The best shape of cluster for the Hubbard model on the honeycomb lattice at n = 1/4

Spin-½ electrons move on an infinite two-dimensional lattice with sites A and B in each cell. Each cell's bonds, with the far end's cell offset in brackets, are A–B, B–A(1,0), B–A(0,1). Each site has three bonds.

  H = −Σ_bonds t T_ij + Σ_sites U d_i,

with T_ij = Σ_σ (c†_iσ c_jσ + h.c.), n_i = n_i↑ + n_i↓ and d_i = n_i↑ n_i↓. Here t = 1 and U = 10. There are n = 1/4 electrons per site, or 1/2 per cell, and e is the ground-state energy per site.

Which of these clusters of six sites gives the highest lower bound on e? Sites are named by position, so B10 is site B of cell (1,0).
  (a) A00 B00 A01 B01 B10 A11
  (b) A00 B00 A01 B01 A10 A11
  (c) A00 B00 A01 B01 A10 B10
  (d) A01 B01 A02 B10 A11 B11
  (e) B00 A01 B01 A10 B10 A11

Bounds are rounded outwards (lower ones down, upper ones up). Gaps come from the printed numbers.

Averaging a ground state over the lattice's symmetries keeps its energy and gives equivalent terms equal means. All sites are equivalent. So if a cluster operator h has the same total coefficient, for each type of term, as one cell of H − μ Σ n_i, then 2e − 0.5μ = ⟨h⟩, which is at least the lowest level λ of h over all sectors of particle number and Sᶻ. Each bound has its own best μ, and a cluster's means refer to a mixture of the lowest states of h with the right density. A cell has three bonds, so with the sites numbered as listed, equal weights are:
cluster | bonds | shape | weight of a bond | of a site
(a) | 12 23 34 46 56 | path | 3/5 | 1/3
(b) | 12 23 25 34 46 | tree | 3/5 | 1/3
(c) | 12 23 25 34 56 | tree | 3/5 | 1/3
(d) | 12 23 25 45 56 | tree | 3/5 | 1/3
(e) | 12 14 23 36 45 56 | 6-ring | 1/2 | 1/3

Upper bounds come from trial states. Uncorrelated sites, filled at random so as to minimize just the on-site terms, have energy 0. A Hartree–Fock state (local spins up to 0.12, a net spin of 0.12 per site) gives e ≤ −0.5465. Separate strips holding 11/12 of the bonds, in matrix-product states of bond dimension 120, give e ≤ −0.5632. A gap is the distance from a lower bound to −0.5632, relative to the energy 0.5632 gained over the uncorrelated sites.

Each bound is at its best μ. N lists the particle numbers in one optimal mixture, with uncertified probabilities.
cluster | equal weights | optimized weights | gap | N | seconds
(a) | −0.7490 | −0.7088 | 26% | 1 (0.50), 2 (0.50) | 0.3
(b) | −0.7786 | −0.7040 | 25% | 1 (0.50), 2 (0.50) | 0.4
(c) | −0.7800 | −0.7019 | 25% | 1 (0.50), 2 (0.50) | 0.3
(d) | −0.8070 | −0.6988 | 24% | 1 (0.50), 2 (0.50) | 0.3
(e) | −0.7024 | −0.7024 | 25% | 1 (0.50), 2 (0.50) | 0.2

Cluster (d) is best after optimization, while with equal weights (e) is best. More bonds do not settle it: (e) has 6, against 5 in (d). Reweighting helps (d) most, by 0.1082.

The weights of (a), at μ = −2.43, round to
  h = −0.73(T_12 + T_56)/2 − 1.42(T_23 + T_46)/2 − 0.85 T_34 + 2.22(d_1 + d_5)/2 + 7.17(d_2 + d_6)/2 + 10.61(d_3 + d_4)/2 + 0.55(n_1 + n_5)/2 + 1.74(n_2 + n_6)/2 + 2.57(n_3 + n_4)/2.
With 0, 1, 2, … electrons the lowest levels are about 0.00, −0.202, −0.203, 0.01, 0.48, 1.43, 2.78, 4.48, 6.47, 10.93, 15.60, 22.12, 29.72. The proved minimum gives e ≥ [−0.2035 − 2.43 × 0.5]/2 ≥ −0.7093. A separate certificate, not shown, has less rounded coefficients, and its own minimum over all particle numbers gives −0.7088.

The weights of (c), at μ = −2.36, round to
  h = −0.5 T_12 − 1.66(T_23 + T_25)/2 − 0.84(T_34 + T_56)/2 + 1.83 d_1 + 7.46 d_2 + 8.23(d_3 + d_5)/2 + 2.48(d_4 + d_6)/2 + 0.35 n_1 + 1.77 n_2 + 1.98(n_3 + n_5)/2 + 0.62(n_4 + n_6)/2.
The levels are about 0.00, −0.224, −0.223, 0.01, 0.49, 1.25, 2.62, 4.46, 6.53, 9.09, 13.97, 19.87, 29.44. The proved minimum gives e ≥ [−0.2242 − 2.36 × 0.5]/2 = −0.7021. A separate certificate with less rounded coefficients gives −0.7019.

For (d), at μ = −2.33, h is the sum over rows of the coefficient times the average of the operators.
operators | equal share | mean at equal shares (uncertified) | optimized coefficient, rounded
T_ij, total −3:
  T_12, T_23, T_45, T_56 | 4/5 | 0.51 | −1.99
  T_25 | 1/5 | 0.78 | −1.01
d_i, total 20:
  d_1, d_3, d_4, d_6 | 2/3 | 0.0005 | 6.56
  d_2, d_5 | 1/3 | 0.01 | 13.44
n_i, total 4.66:
  n_1, n_3, n_4, n_6 | 2/3 | 0.15 | 1.41
  n_2, n_5 | 1/3 | 0.44 | 3.25
The levels are about 0.00, −0.232, −0.233, 0.07, 0.42, 1.28, 2.69, 4.60, 6.49, 9.00, 11.91, 19.90, 29.32. The proved minimum gives e ≥ [−0.2332 − 2.33 × 0.5]/2 = −0.6991. A separate certificate with less rounded coefficients gives −0.6988. Equal weights let ⟨n_2⟩ exceed ⟨n_1⟩ by 0.29, and the optimum brings both to about 0.25.

The gap 0.1356 of (d) splits among the terms of H by the difference of their uncertified means:
term | coefficient per site | mean in the bound | in the best trial state | part of the gap
T_ij | −1.5 | 0.47731 | 0.38445 | 0.1393
d_i | 10 | 0.00172 | 0.00134 | −0.0038
These approximate parts add up to 0.1355.

Two shapes can share H, each adding its own λ. Pairing (d) with (a), (b), (c) or (e) gains nothing at this precision.

Result: −0.6988 ≤ e ≤ −0.5632, a gap of 24%. The lower bound comes from the separate certificate for cluster (d). The best mean-field energy found, −0.5465, is too high by 0.0167 to 0.1523.

With U tripled, the optimized bounds become (a) −0.7007, (b) −0.6932, (c) −0.6898, (d) −0.6847 and (e) −0.6907, so the lead is unchanged.